Proving Temple's hypothesis for ¹Σ⁺, ³Σ⁺ and ³Π in He₃⁴⁺ beside a charge −1/2 (line, R = 1.25 bohr)

Two electrons move in the continuum around fixed point charges: He(1), He(2), He(3) and X lie on a line in that order, with spacing R, where R = 1.25. In atomic units Ĥ = h₁ + h₂ + 1/r₁₂, with h = −∇²/2 − 2/r_He(1) − 2/r_He(2) − 2/r_He(3) + (1/2)/r_X. Energies omit the Coulomb energy among the centres, −1/1.25 + 2·4/1.25 − 1/2.5 + 4/2.5 − 1/3.75 ≈ 6.533. The point group is C∞v, of whose rotations about the z axis only multiples of 45° are used to sort the states. In each of the sectors ¹Σ⁺ (totally symmetric), ³Σ⁺ and ³Π (transforming like x), the levels are E₀ ≤ E₁ ≤ …, with each multiplet counted once. How much repulsion must a bound on E₁ keep for Temple's inequality to bound E₀?

Bounds are rounded outwards (lower ones and ρ down, upper ones up). Gaps and widths come from the printed numbers, and the gaps are rounded up.

For a normalized ψ of K symmetrized correlated Gaussians, λ = ⟨Ĥ⟩ is an upper bound and r = (Ĥ − λ)ψ is the residual. If λ < ρ ≤ E₁, then (Ĥ − E₀)(Ĥ − ρ) ≥ 0, which gives Temple's E₀ ≥ λ − ‖r‖²/(ρ − λ). Even with half its kinetic energy, h is certified to stay above −7.7. So with T the electrons' kinetic energy and any s > 0, Ĥ + c ≥ (T + s)/2 for c = 15.4 + s/2. Dividing the product by Ĥ + c discounts the residual's short wavelengths, and gives the weighted bound E₀ ≥ λ − μ(ρ + c)/(ρ − λ) for a certified μ ≥ 2⟨r|(T + s)⁻¹|r⟩. Both norms are rounded up far enough to cover the rounding of λ.

The states of h below −0.69 are counted by the eigenvalues above 1 of its Birman–Schwinger kernel. Expanding that in 2024 Sturmians, with a bound on the rest, shows that eigenvalue number 32 is at most 0.977, so there are only 31: 11×σ + 6×π + 3×δ + φ. Gaussian orbitals |i⟩ approximate those, and 3×π + 4×σ + δ more, marked °, allow for correlation. Bounds on their residuals prove h ≥ Σ eᵢ|i⟩⟨i| − 0.69(1 − P), where P projects on all 43. These are the main ones used below, with their radius about the centre of |charge|, their mean inverse distance from each kind of centre (which shows where they sit) and their e:

orbital | √⟨r²⟩ | ⟨1/r_He(1)⟩ | ⟨1/r_He(2)⟩ | ⟨1/r_He(3)⟩ | ⟨1/r_X⟩ | e
1σ | 0.930 | 1.00 | 1.87 | 0.87 | 0.41 | −5.133
2σ | 1.39 | 1.41 | 0.88 | 1.18 | 0.46 | −4.081
3σ | 1.41 | 1.04 | 1.24 | 1.34 | 0.55 | −3.192
1π | 1.57 | 0.65 | 0.83 | 0.60 | 0.37 | −2.500
2π | 2.1 | 0.59 | 0.57 | 0.57 | 0.39 | −1.728
5σ | 2.8 | 0.61 | 0.50 | 0.40 | 0.32 | −1.593
3π | 3.2 | 0.38 | 0.45 | 0.36 | 0.29 | −1.286
6σ | 3.1 | 0.39 | 0.47 | 0.51 | 0.42 | −1.270
7σ | 2.9 | 0.51 | 0.53 | 0.55 | 0.48 | −1.138
5π | 4.2 | 0.33 | 0.32 | 0.31 | 0.28 | −0.936
9σ | 4.9 | 0.33 | 0.29 | 0.25 | 0.22 | −0.891
10σ | 5.5 | 0.23 | 0.27 | 0.28 | 0.26 | −0.750
8π° | 2.7 | 0.87 | 0.70 | 0.54 | 0.33 | −0.391
13σ° | 2.8 | 1.03 | 0.85 | 0.52 | 0.35 | −0.283
15σ° | 2.1 | 0.76 | 1.91 | 0.91 | 0.49 | 0.128

Without repulsion a configuration has its bare energy, the sum of its e. A state with an electron outside P is only known to lie above −5.133 − 0.69 = −5.823, a ceiling on every bound from these orbitals. Bazley's projection restores part of the repulsion: by Cauchy–Schwarz, 1/r₁₂ is at least the operator that is (Q r₁₂ Q)⁻¹ on a set Q of configurations and 0 elsewhere, so that replacement lowers every level. A bound is set either by an eigenvalue of the matrix inside Q or by something left outside. Q starts from the lowest two configurations. Each later step adds the lowest one outside if that holds the bound down, and otherwise the one that gains most at that step. The first few give a certificate: with their bare energies D on a diagonal and a rounded matrix M ≥ Q r₁₂ Q, completing squares in D + M⁻¹ − x leaves as many negative ones as there are eigenvalues below x. That is done with the exact M⁻¹ and shown rounded, without terms under 0.0005, and rounding M and x can leave it a little below the table's row for the same configurations. The conclusions use each table's last row, and not these short certificates. Each table also shows how far below λ the two bounds on E₀ fall with that ρ, rounded up.

¹Σ⁺ has 15·16/2 (σ⊗σ) + 9·10/2 (π⊗π) + 4·5/2 (δ⊗δ) + 1·2/2 (φ⊗φ) = 176 configurations. With K = 256 (48 s), λ = −9.199145, ‖r‖² = 0.188, s = 2, c = 16.4 and μ = 1.53×10⁻⁵.

added to Q | its bare energy | ρ set by | ρ | ρ − λ | Temple gap | weighted gap
nothing |  | 1σ 2σ | −9.214 | −0.014855 | no bound | no bound
(1σ)² | −5.133 − 5.133 = −10.266 | 1σ 2σ | −9.214 | −0.014855 | no bound | no bound
1σ 2σ | −5.133 − 4.081 = −9.214 | Q's matrix | −8.376 | 0.823145 | 0.229 | 0.000150
2σ 3σ | −4.081 − 3.192 = −7.273 | Q's matrix | −8.357 | 0.842145 | 0.224 | 0.000147
1σ 5σ | −5.133 − 1.593 = −6.726 | Q's matrix | −8.342 | 0.857145 | 0.220 | 0.000144
1σ 13σ° | −5.133 − 0.283 = −5.416 | Q's matrix | −8.331 | 0.868145 | 0.217 | 0.000143
1σ 9σ | −5.133 − 0.891 = −6.024 | 1σ 3σ | −8.325 | 0.874145 | 0.216 | 0.000142
all 176 |  | Q's matrix | −8.260 | 0.939145 | 0.201 | 0.000133

In this order it takes two configurations to lift ρ above λ. For the first three, with x = −8.359:

rows of M | rows of M⁻¹, to four decimals | diagonal of D + M⁻¹ − x
1.134  −0.021  0.002 | 0.8821  0.0158  0.0016 | −1.0249
−0.021  1.195  −0.237 | 0.0158  0.8703  0.1673 | 0.0153
0.002  −0.237  1.233 | 0.0016  0.1673  0.8432 | 1.9292

The quadratic form is about 1.929(v₃ + 0.001v₁ + 0.087v₂)² − 1.025(v₁ − 0.015v₂)² + 0.0010v₂². Outside Q nothing is below 1σ 3σ at −8.325, so E₁ ≥ −8.359, against the table's −8.357.

³Σ⁺ has 15·14/2 (σ⊗σ) + 9·8/2 (π⊗π) + 4·3/2 (δ⊗δ) = 147 configurations. With K = 256 (50 s), λ = −8.580682, ‖r‖² = 0.181, s = 2, c = 16.4 and μ = 1.53×10⁻⁵.

added to Q | its bare energy | ρ set by | ρ | ρ − λ | Temple gap | weighted gap
nothing |  | 1σ 3σ | −8.325 | 0.255682 | 0.708 | 0.000484
1σ 2σ | −5.133 − 4.081 = −9.214 | 1σ 3σ | −8.325 | 0.255682 | 0.708 | 0.000484
1σ 3σ | −5.133 − 3.192 = −8.325 | Q's matrix | −7.697 | 0.883682 | 0.205 | 0.000151
1σ 15σ° | −5.133 + 0.128 = −5.005 | Q's matrix | −7.690 | 0.890682 | 0.204 | 0.000150
1σ 6σ | −5.133 − 1.270 = −6.403 | Q's matrix | −7.683 | 0.897682 | 0.202 | 0.000149
1σ 10σ | −5.133 − 0.750 = −5.883 | Q's matrix | −7.679 | 0.901682 | 0.201 | 0.000148
2σ 7σ | −4.081 − 1.138 = −5.219 | Q's matrix | −7.676 | 0.904682 | 0.201 | 0.000148
all 147 |  | Q's matrix | −7.643 | 0.937682 | 0.194 | 0.000143

Dropping the repulsion already gives ρ > λ. For the first three, with x = −7.691:

rows of M | rows of M⁻¹, to four decimals | diagonal of D + M⁻¹ − x
1.767  −0.038  0.016 | 0.5662  0.0131  −0.0035 | −0.9568
−0.038  1.594  −0.202 | 0.0131  0.6365  0.0700 | 0.0025
0.016  −0.202  1.833 | −0.0035  0.0700  0.5533 | 3.2393

The quadratic form is about 3.239(v₃ − 0.001v₁ + 0.022v₂)² − 0.957(v₁ − 0.014v₂)² + 0.0012v₂². Outside Q nothing is below 2σ 3σ at −7.273, so E₁ ≥ −7.691, against the table's −7.690.

³Π has 15·9 (σ⊗π) + 9·4 (π⊗δ) + 4·1 (δ⊗φ) = 175 configurations. With K = 256 (78 s), λ = −6.991028, ‖r‖² = 0.119, s = 5, c = 17.9 and μ = 3.86×10⁻⁵. This ψ also reaches ³Φ, which Bazley's bound puts above −5.823.

added to Q | its bare energy | ρ set by | ρ | ρ − λ | Temple gap | weighted gap
nothing |  | 1σ 2π | −6.861 | 0.130028 | 0.916 | 0.003278
1σ 1π | −5.133 − 2.500 = −7.633 | 1σ 2π | −6.861 | 0.130028 | 0.916 | 0.003278
1σ 2π | −5.133 − 1.728 = −6.861 | 2σ 1π | −6.581 | 0.410028 | 0.291 | 0.001066
2σ 1π | −4.081 − 2.500 = −6.581 | 1σ 3π | −6.419 | 0.572028 | 0.209 | 0.000775
1σ 3π | −5.133 − 1.286 = −6.419 | Q's matrix | −6.396 | 0.595028 | 0.200 | 0.000747
1σ 5π | −5.133 − 0.936 = −6.069 | Q's matrix | −6.388 | 0.603028 | 0.198 | 0.000737
1σ 8π° | −5.133 − 0.391 = −5.524 | Q's matrix | −6.379 | 0.612028 | 0.195 | 0.000727
all 175 |  | Q's matrix | −6.362 | 0.629028 | 0.190 | 0.000709

Dropping the repulsion already gives ρ > λ. For the first three, with x = −6.397:

rows of M | rows of M⁻¹, to four decimals | diagonal of D + M⁻¹ − x
1.743  −0.020  −0.004 | 0.5738  0.0055  0.0017 | −0.6622
−0.020  2.141  −0.179 | 0.0055  0.4708  0.0438 | 0.0068
−0.004  −0.179  1.923 | 0.0017  0.0438  0.5241 | 0.3401

The quadratic form is about −0.662(v₁ − 0.008v₂ − 0.003v₃)² + 0.340(v₃ + 0.129v₂)² + 0.0012v₂². Outside Q nothing is below 1σ 3π at −6.419, so E₁ ≥ −6.419.

Below, E₀ is enclosed by λ and the smallest gap. Separate Ritz calculations bound E₁ from above. The width of E₀'s enclosure is given relative to the ionization energy (the ion's ground energy, from a separate trial function, less this level's upper bound: −5.129 + 9.199 = 4.070 for ¹Σ⁺, −5.129 + 8.580 = 3.451 for ³Σ⁺, −5.129 + 6.991 = 1.862 for ³Π).

sector | leading configurations of E₀ → E₁ (uncertified) | E₀ | width | E₁ | E₁ − E₀
¹Σ⁺ | (1σ)² (95%) → 1σ 2σ (96%) | [−9.199278, −9.199145] | 0.0033% | [−8.26, −8.211] | [0.939, 0.989]
³Σ⁺ | 1σ 2σ (98%) → 1σ 3σ (99%) | [−8.580825, −8.580682] | 0.0041% | [−7.643, −7.623] | [0.937, 0.958]
³Π | 1σ 1π (98%) → 1σ 2π (94%) | [−6.991737, −6.991028] | 0.038% | [−6.362, −6.346] | [0.629, 0.646]

The second Ritz value of ψ's Gaussians, −7.619 in ³Σ⁺ and −6.331 in ³Π, is above E₁ and would be a false ρ. The lowest triplet is ³Σ⁺, as the same methods give ³Π ≥ −6.991737, ³Δ ≥ −6.138 and at least −5.823 in every other sector.